A static Holstein distortion of the spinless t–V model on a chain with triangles, four-rings and four sites per cell at n = 1/2

Spinless fermions move on an infinite one-dimensional lattice with sites A, B, C and D in each cell. Each cell's bonds, with the far end's cell offset in brackets, are of four types:
  α: A–B
  β: A–C, A–D, B–C, B–D
  γ: C–D
  δ: A–A(1), B–B(1)
Coordination numbers are 5 for A and B, and 3 for C and D.

  H = Σ_bonds [−t T_ij + V q_i q_j],

with T_ij = c†_i c_j + h.c. and q_i = n_i − ½. Here t = 1 and V = −1. There are n = 1/2 fermions per site, or 2 per cell, and e is the ground-state energy per site. A static distortion adds u n_i to H on C, and subtracts it on D, at an elastic cost Ku² per site, with |u| ≤ 4. For which K does the minimum of Φ = e(u) + Ku² provably lie at u ≠ 0, and where?

Bounds on e, Φ and |u| are rounded outwards (lower ones down, upper ones up), and the limits on K down. Gaps come from the printed numbers.

Lower bounds come from Anderson's argument. In a symmetry-averaged state equivalent terms have equal means, so one cell of H − μ Σ q_i has the same mean as any cluster operator h with the same total coefficient for each type of term. That mean is at least the lowest level of h over all particle numbers. The equivalent sites are A ~ B and C ~ D. At u ≠ 0 only the symmetries that keep the distortion count, so some types split. The coefficients are optimized on the sites A0 A1 B1 C1 D1 A2, and then on A0 B0 C0 D0 A1 B1 C1 D1 A2 B2 C2 D2 A3, in 3 s a point. Sites are named by position, so B1 is site B of cell 1. Upper bounds are from matrix-product states of bond dimension up to 56. The gap between the two is given relative to the energy 0.7022 that the undistorted trial state gains over uncorrelated sites, filled at random. At u = 0 these have energy 0.

At u = 0, with sites numbered from 1 as listed, the coefficients on six sites, at μ = 0.44, round to
  h = −T_23 − 3.09(T_24 + T_25)/2 − 0.91(T_34 + T_35)/2 − T_45 − 2(T_12 + T_26)/2 − q_2 q_3 − 4.26(q_2 q_4 + q_2 q_5)/2 + 0.26(q_3 q_4 + q_3 q_5)/2 − q_4 q_5 − 2(q_1 q_2 + q_2 q_6)/2 − 0.06(q_1 + q_6)/2 − 0.55 q_2 − 0.27 q_3 − 0.88(q_4 + q_5)/2.
With 0, 1, 2, … fermions the lowest levels are about −1.12, −3.01, −3.139, −3.06, −2.96, −3.138, −2.88. The proved minimum gives e ≥ −3.1392/4 = −0.7848.

At u = 2, the coefficients on six sites, at μ = 0.3, round to
  h = −T_23 − 1.13 T_24 − 0.87 T_34 − 1.13 T_25 − 0.87 T_35 − T_45 − 2(T_12 + T_26)/2 − q_2 q_3 − 0.66 q_2 q_4 − 1.34 q_3 q_4 − 1.1 q_2 q_5 − 0.9 q_3 q_5 − q_4 q_5 − 2(q_1 q_2 + q_2 q_6)/2 + 1.7 q_4 − 2.3 q_5 + 0.14(q_1 + q_6)/2 − 0.16 q_2 − 0.58 q_3.
The levels are about −1.40, −3.67, −4.042, −4.034, −4.039, −3.51, −2.60. The proved minimum gives e ≥ −4.0420/4 = −1.0105. A separate certificate, not shown, has less rounded coefficients, and its own minimum over all particle numbers gives −1.0103.

The table's other lower bounds, including all those on 13 sites, come from separate certificates that are not shown. Unless stated otherwise, what follows uses the better lower bound in each row.
u | lower bound, 6 sites | lower bound, 13 sites | upper bound | gap
0 | −0.7848 | −0.7354 | −0.7022 | 4.7%
0.25 | −0.7860 | −0.7375 | – | –
0.5 | −0.7907 | −0.7457 | −0.7133 | 4.6%
1 | −0.8332 | −0.8020 | −0.7778 | 3.4%
1.5 | −0.9159 | −0.8850 | −0.8598 | 3.6%
2 | −1.0103 | −0.9782 | −0.9527 | 3.6%
2.5 | −1.1119 | −1.0786 | −1.0532 | 3.6%
3 | −1.2187 | −1.1843 | −1.1590 | 3.6%
4 | −1.4423 | −1.4063 | – | –

The lattice distorts if some trial state has Φ below the lower bound at u = 0:
  u = 0.5: −0.7133 is too high
  u = 1: (−0.7354 + 0.7778)/1² proves it for K < 0.042
  u = 1.5: (−0.7354 + 0.8598)/1.5² proves it for K < 0.055
  u = 2: (−0.7354 + 0.9527)/2² proves it for K < 0.054
  u = 2.5: (−0.7354 + 1.0532)/2.5² proves it for K < 0.050
  u = 3: (−0.7354 + 1.1590)/3² proves it for K < 0.047
So u ≠ 0 for every K < 0.055. The bound from six sites would reach K < 0.042. If the trial energy at u = 0 were exact, the limit would be 0.075.

A symmetry reverses u, and e is concave in u since H is linear in it. So between grid points e lies above the chords of the lower bounds. At K = 0.044 the best trial state has Φ ≤ −1.0532 + 0.044 × 2.5² ≤ −0.7782.
range of u | slope of the chord | Φ is at least | verdict
0 to 0.25 | −0.0084 | −0.7359 | excluded
0.25 to 0.5 | −0.0328 | −0.7355 | excluded
0.5 to 1 | −0.1126 | −0.7580 | excluded
1 to 1.5 | −0.166 | −0.7860 | possible
1.5 to 2 | −0.1864 | −0.8022 | possible
2 to 2.5 | −0.2008 | −0.8057 | possible
2.5 to 3 | −0.2114 | −0.8036 | possible
3 to 4 | −0.222 | −0.7883 | possible
Solving for the crossings, and rounding outwards, leaves 1.31 ≤ |u| ≤ 3.2.

At K = 0.03, u = 3 gives Φ ≤ −0.8890, which leaves 2.45 ≤ |u| ≤ 4. At K = 0.09, u = 0 gives Φ ≤ −0.7022, which leaves |u| ≤ 1.27. At K = 0.3, u = 0 gives Φ ≤ −0.7022, which leaves |u| ≤ 0.37.